Casimir bounds for V₁₂ as a 12-site fragment of the face-centred cubic lattice

All 12 sites are V⁴⁺ (s = 1/2). H = Σ J Sᵢ·Sⱼ over 19 bonds (model values, cm⁻¹):
J = 200 on 3–6, 4–6, 5–6, 6–8
J = 100 on 1–3, 1–4, 1–6, 2–3, 2–5, 2–6, 4–7, 5–7, 6–7, 8–11
J = 40 on 8–9, 8–10, 8–12, 9–11, 10–12
Bound E₀, the lowest of its 4096 energies, by splitting H into solvable pieces.

Bounds are rounded outwards (lower ones down, upper ones up). Gaps, the slack and its shares come from the printed numbers.

If H is a sum of pieces, E₀ is at least the sum of their lowest eigenvalues. S(A) sums the spins on the sites A, so S(A)² = Σ s(s+1) + 2Σ Sᵢ·Sⱼ. Two such spins of sizes a and b, coupled to c (written a ⊗ b → c), have S(A)·S(B) = [c(c+1) − a(a+1) − b(b+1)]/2. Images are under the 12 symmetries generated by (2 7)(3 4), (1 2)(4 5) and (10 12).

Minimizing each bond, E₀ ≥ −10×100×(1/2)×(1/2 + 1) − 4×200×(1/2)×(1/2 + 1) − 5×40×(1/2)×(1/2 + 1) = −1500. That would need S₆·S(1…5,7,8) = −7×0.75 = −5.25, below its minimum −2.25.

A star is a site with some of its neighbours. A linear program shares the couplings among stars:
  100 S₆·S(1…5,7,8) ≥ −100×(1/2)×(7/2 + 1) = −225
  100 S₃·S(1,2,6) ≥ −100×(1/2)×(3/2 + 1) = −125; likewise S₄·S(1,6,7) and S₅·S(2,6,7)
  20 S₈·S(6,10,11) ≥ −20×(1/2)×(3/2 + 1) = −25; likewise S₈·S(6,11,12)
  40 S₈·S(6,9) ≥ −40×(1/2)×(1 + 1) = −40
  20 S₈·S(6,11) ≥ −20×(1/2)×(1 + 1) = −20
  20 S₁₀·S(8,12) ≥ −20×(1/2)×(1 + 1) = −20; likewise S₁₂·S(8,10)
  40 S₁₁·S(8,9) ≥ −40×(1/2)×(1 + 1) = −40
Pairs in several pieces get their full J: 2×100 = 200 on 3–6; 100 + 40 + 3×20 = 200 on 6–8; 2×20 = 40 on 8–10, 10–12; 40 + 3×20 = 100 on 8–11 (and pairs equivalent by symmetry). So E₀ ≥ −225 − 3×125 − 2×25 − 40 − 20 − 2×20 − 40 = −790. No weights do better: ⟨Sᵢ·Sⱼ⟩ = −0.5 on 1–3, 1–4, 2–3, 2–5, 4–7, 5–7; −0.25 on 1–6, 2–6, 3–6, 4–6, 5–6, 6–7, 8–9, 8–10, 8–11, 8–12; −0.75 on 6–8, 9–11, 10–12 obeys all such inequalities at this energy. But it makes S(8,9,11)² = 2.25 + 2×(−2×0.25 − 0.75) = −0.25, below its minimum 0.75.

Adding triangles:
  80 S₆·S(3,4,5,8) ≥ −80×(1/2)×(2 + 1) = −120
  50 S₁·S(3,4) ≥ −50×(1/2)×(1 + 1) = −50; likewise S₂·S(3,5) and S₇·S(4,5)
  25 S(1,3,6)² ≥ 25×(1/2)×(3/2) = 18.75; likewise S(1,4,6)², S(2,3,6)², S(2,5,6)², S(4,6,7)² and S(5,6,7)²
  20 S₆·S(3,8) ≥ −20×(1/2)×(1 + 1) = −20; likewise S₆·S(4,8) and S₆·S(5,8)
  60 S₈·S(6,11) ≥ −60×(1/2)×(1 + 1) = −60
  20 S(8,9,11)² ≥ 20×(1/2)×(3/2) = 15
  20 S(8,10,12)² ≥ 20×(1/2)×(3/2) = 15
Pairs in several pieces get their full J: 2×50 = 100 on 1–3, 1–6; 80 + 2×50 + 20 = 200 on 3–6; 80 + 60 + 3×20 = 200 on 6–8; 60 + 40 = 100 on 8–11 (and pairs equivalent by symmetry). Subtract the squares' s(s+1) terms, 570×0.75 = 427.5. So E₀ ≥ −120 − 3×50 + 6×18.75 − 3×20 − 60 + 15 + 15 − 427.5 = −675. Bicliques such as S(1,2)·S(3,6) gain nothing.

Any state's mean energy bounds E₀ from above. A collinear state with 3, 4, 5, 8 down frustrates 1–6, 2–6, 6–7, 9–11, 10–12 and gives −4×50 − 7×25 − 3×10 + 2×10 + 3×25 = −310. In a coupled state Sᵢ acts as gᵢS(A) (projection theorem), with g = 1 at first. Joining A to B adds the energy K times the product S(A)·S(B), where K = Σ J gᵢgⱼ over the bonds between them:
  Align S(1,6,7) to 3/2: g = 1/3, inner bonds 2×100×0.25 = 50.
  Align S(3,5) to 1: g = 1/2.
  Align S(8,9) to 1: g = 1/2, inner bonds 40×0.25 = 10.
  S₁₀ with S₁₂, 1/2 ⊗ 1/2 → 0: product (0 − 0.75 − 0.75)/2 = −0.75, K = 40, energy −30.
  S(8,9) with S₁₁, 1 ⊗ 1/2 → 1/2: product (0.75 − 2 − 0.75)/2 = −1, K = 100×(1/2) + 40×(1/2) = 70, energy −70; g scales by (2 − 1)/0.75 = 4/3 and −1/3.
  S(1,6,7) with S₄, 3/2 ⊗ 1/2 → 1: product (2 − 3.75 − 0.75)/2 = −1.25, K = 2×100×(1/3) + 200×(1/3) = 400/3, energy −500/3; g scales by (3.75 − 1.25)/2 = 5/4 and −1/4.
  S(1,4,6,7) with S₂, 1 ⊗ 1/2 → 3/2: product (3.75 − 2 − 0.75)/2 = 0.5, K = 100×(5/12) = 125/3, energy 125/6; g scales by (2 + 0.5)/3.75 = 2/3 and 1/3.
  S(3,5) with S(8,9,11), 1 ⊗ 1/2 → 3/2: product (3.75 − 2 − 0.75)/2 = 0.5, K = 0, energy 0; g scales by (2 + 0.5)/3.75 = 2/3 and 1/3.
  S(1,2,4,6,7) with S(3,5,8,9,11), 3/2 ⊗ 3/2 → 0: product (0 − 3.75 − 3.75)/2 = −3.75, K = 2×100×(5/18)×(1/3) + 2×100×(1/3)×(1/3) + 2×200×(5/18)×(1/3) + 200×(2/9)×(5/18) = 7300/81, energy −9125/27.
So E₀ ≤ 50 + 10 − 30 − 70 − 500/3 + 125/6 − 9125/27 = −28285/54, with S = 0.

method | certified E₀ | relative gap to −559.08
19 bonds | ≥ −1500.00 | 168%
+ 174 stars | ≥ −790.00 | 41%
+ 8 triangles | ≥ −675.00 | 21%
+ 6 bicliques | ≥ −675.00 | 21%
+ mixtures of S(A)², S(B)², S(A)·S(B) on pairs, ≤ 6 connected sites, stars or bicliques (0.2 s) | ≥ −600.01 | 7.3%
SDP, ⟨O†O⟩ ≥ 0 for O linear in the spins (25 moments, <0.1 s) | ≥ −951.01 | 70%
SDP, O quadratic (306 moments, 0.3 s) | ≥ −563.18 | 0.73%
collinear | ≤ −310.00 | 45%
coupled | ≤ −523.79 | 6.3%
diagonalization (blocks ≤ 297, <0.1 s) | −559.09 to −559.08 | 0

Uncertified ⟨Sᵢ·Sⱼ⟩, averaged over images, in the ground state (coupled state in brackets): −0.408 (−0.394) on 1–3, 0.182 (0.236) on 1–6, −0.339 (−0.370) on 3–6, −0.370 (−0.231) on 6–8, 0.155 (0.250) on 8–9, 0.000 (0.000) on 8–10, −0.554 (−0.500) on 8–11, −0.309 (−0.500) on 9–11, −0.750 (−0.750) on 10–12. The last split's slack, −559.08 + 675 = 115.92, divides among its pieces by how far their means in that state (from unrounded correlations) exceed their minima:
piece | mean | minimum | share with images
25 S(1,3,6)² | 28.0 | 18.75 | 48%
50 S₁·S(3,4) | −40.8 | −50 | 24%
20 S₆·S(3,8) | −14.2 | −20 | 15%
80 S₆·S(3,4,5,8) | −111.1 | −120 | 8%
60 S₈·S(6,11) | −55.5 | −60 | 4%
20 S(8,9,11)² | 16.6 | 15 | 1%
20 S(8,10,12)² | 15 | 15 | 0%

Diagonalization finds S = 0 for the ground state. It puts other total spins, led by 1, above −555.34, so at least 3.74 cm⁻¹ higher.